Three-photon Rabi model: can a converged truncation be trusted?

A doublet (σz = ±1, σ₊ = σ₋† = |↑⟩⟨↓|) couples to an untruncated oscillator a. In units of a's quantum,
H = a†a + 2.5σz + 0.02(a³ + a†³)(σ₊ + σ₋).
Among the states that H connects to |1,↓⟩ (one quantum), the lowest level seems to settle when a few are kept. Is that plateau the sector's ground energy?

Bounds are rounded outwards (lower ones down, upper ones up).

a³σ₊ annihilates |1,↓⟩, and a†³σ₊ and a†³σ₋ alternately generate |1,↓⟩, |4,↑⟩, |7,↓⟩, |10,↑⟩, |13,↓⟩, …. In this chain d(n) = ⟨n|H|n⟩ and β(n) = ⟨n−1|H|n⟩², counting sites from 0.
|6j+1,↓⟩: d(2j) = (6j+1) − 2.5 = 6j − 1.5, β(2j) = 0.0004(6j+1)(6j)(6j−1).
|6j+4,↑⟩: d(2j+1) = (6j+4) + 2.5 = 6j + 6.5, β(2j+1) = 0.0004(6j+4)(6j+3)(6j+2).
Thus d = −1.5, 6.5, 4.5, 12.5, 10.5, 18.5, 16.5, 24.5, … and β = 0, 0.0096, 0.084, 0.288, 0.6864, 1.344, 2.3256, 3.696, ….

Cut after sites 1, 2, 3, 4, 6 and 8, the chain gives the upper bounds −1.50119982, −1.50120192, −1.50120192, −1.50120192, −1.50120192 and −1.50120192.

Further along, a flat wave of alternating sign has about this energy:
n | (d(n) + d(n+1))/2 | β(n+1) | β(n+2) | mean d minus both √β
4 | 14.5 | 1.344 | 2.3256 | 11.8
20 | 62.5 | 99.9936 | 114.972 | 41.8
100 | 302.5 | 11127.1296 | 11460.924 | 90.0
400 | 1202.5 | 696396.4896 | 701619.444 | −470
2000 | 6002.5 | 86529662.4096 | 86659456.884 | −12609

Far out, d grows as 6j and √β as √0.0864·j^(3/2). Put the amplitudes 1, −1, … on the 2 sites from n = 2j, which have one link between them. The energy is (Σd − 2Σ√β)/2:
j | Σd | Σ√β ≥ | energy ≤
50 | 605 | 105.48 | 197.1
250 | 3005 | 1165.38 | 337.2
500 | 6005 | 3291.26 | −288.7
1000 | 12005 | 9302.13 | −3299.6
5000 | 60005 | 103938.63 | −73936.1
Its leading term is (0 − 2·√0.0864/2)j^(3/2) ≈ −0.294j^(3/2), which tends to −∞. So H has no lower bound in this sector, and −1.50120192 is not a ground-state energy.

Longer cuts give −1.50120192 after site 180, −150.61 after site 300 and −1188 after site 600.